Twelve electrons in a three-dimensional parabolic dot

N = 12 electrons have H = Σ½(pᵢ² + rᵢ²) + ΣV(rᵢⱼ) on ℝ³, in oscillator units, with V = 2/r for each of 66 pair distances r. This is Hooke's atom with ω = 1/4 in atomic units. E is the ground-state energy.

Bounds are rounded outwards (lower ones down, upper ones up). Gaps come from the printed numbers.

Filling shells gives 2 × 1.5 + 6 × 2.5 + 4 × 3.5 = 32 for V = 0, of which 30.5 is internal. Keeping fractions x of the internal kinetic energy and y of the trap leaves 30.5√(xy).

Tangent: convexity in r² gives 1/r ≥ 3/(2 × 3.25) − r²/(2 × 3.25³). Over 66 pairs that uses 12 × 2/3.25³ = 0.69914 of the trap, so E ≥ 1.5 + 30.5√0.30086 + 198/3.25, at least 79.15.

Pairs: give them 0.5 of the kinetic energy and 0.87 of the trap, as 1p²/12 + 0.87r²/24 + 2/r each. Its levels are certified to be at least 1.0899 if even and 1.1086 if odd, and the Young diagram [2⁶] allows the most even pairs, (66 − 24)/2 = 21. So E ≥ 1.5 + 30.5√(0.5 × 0.13) + 21 × 1.0899 + 45 × 1.1086 ≥ 82.05. Giving them everything, as Hall and Post do, yields 81.78.

Onsager: centre a countercharge 12 on the centre of mass, ρ = 0, filling a ball of radius 3.2. Its potential is at least 18(1 − ρ²/30.72)/3.2, and its self-energy is 86.4/3.2. Spreading each electron in a ball of radius 3.2/∛12 costs at most 0.9∛12/3.2. As field energy is positive, ΣV + 0.73242 × ½Σρᵢ² ≥ 2 × (40.500 − 7.727) up to rounding, so E ≥ 1.5 + 30.5√0.26758 + 65.546, at least 82.82.

From above, average the C(12, 4) determinants of least quanta at internal frequency Ω. By relative quanta q, with 1/r in units of √(Ω/2π):
q | pairs | ⟨1/r⟩ | product
0 | 969/88 | 2 | 22.023
1 | 402/11 | 4/3 | 48.727
2 | 369/44 | 7/6 | 9.784
3 | 105/11 | 1 | 9.545
4 | 45/88 | 11/12 | 0.469
The sum is 90.548, so the energy is 1.5 + 15.25(Ω + 1/Ω) + 72.247√Ω, and Ω = 0.47 gives E ≤ 90.65.

Relative to the shift 90.65 − 32, the gaps are 20% for the tangent, 15% for pairs and 13% for Onsager, so 82.82 ≤ E ≤ 90.65.

For other N:
N | free | tangent point | tangent bound | radius | Onsager | Ω | upper
6 | 13 | 2.7 | 25.35 | 2.7 | 25.41 | 0.57 | 28.48
11 | 28.5 | 3.15 | 68.57 | 3.1 | 71.36 | 0.49 | 78.38
13 | 35.5 | 3.3 | 90.28 | 3.25 | 94.91 | 0.46 | 103.56
24 | 78 | 3.9 | 247.22 | 3.85 | 268.92 | 0.38 | 287.17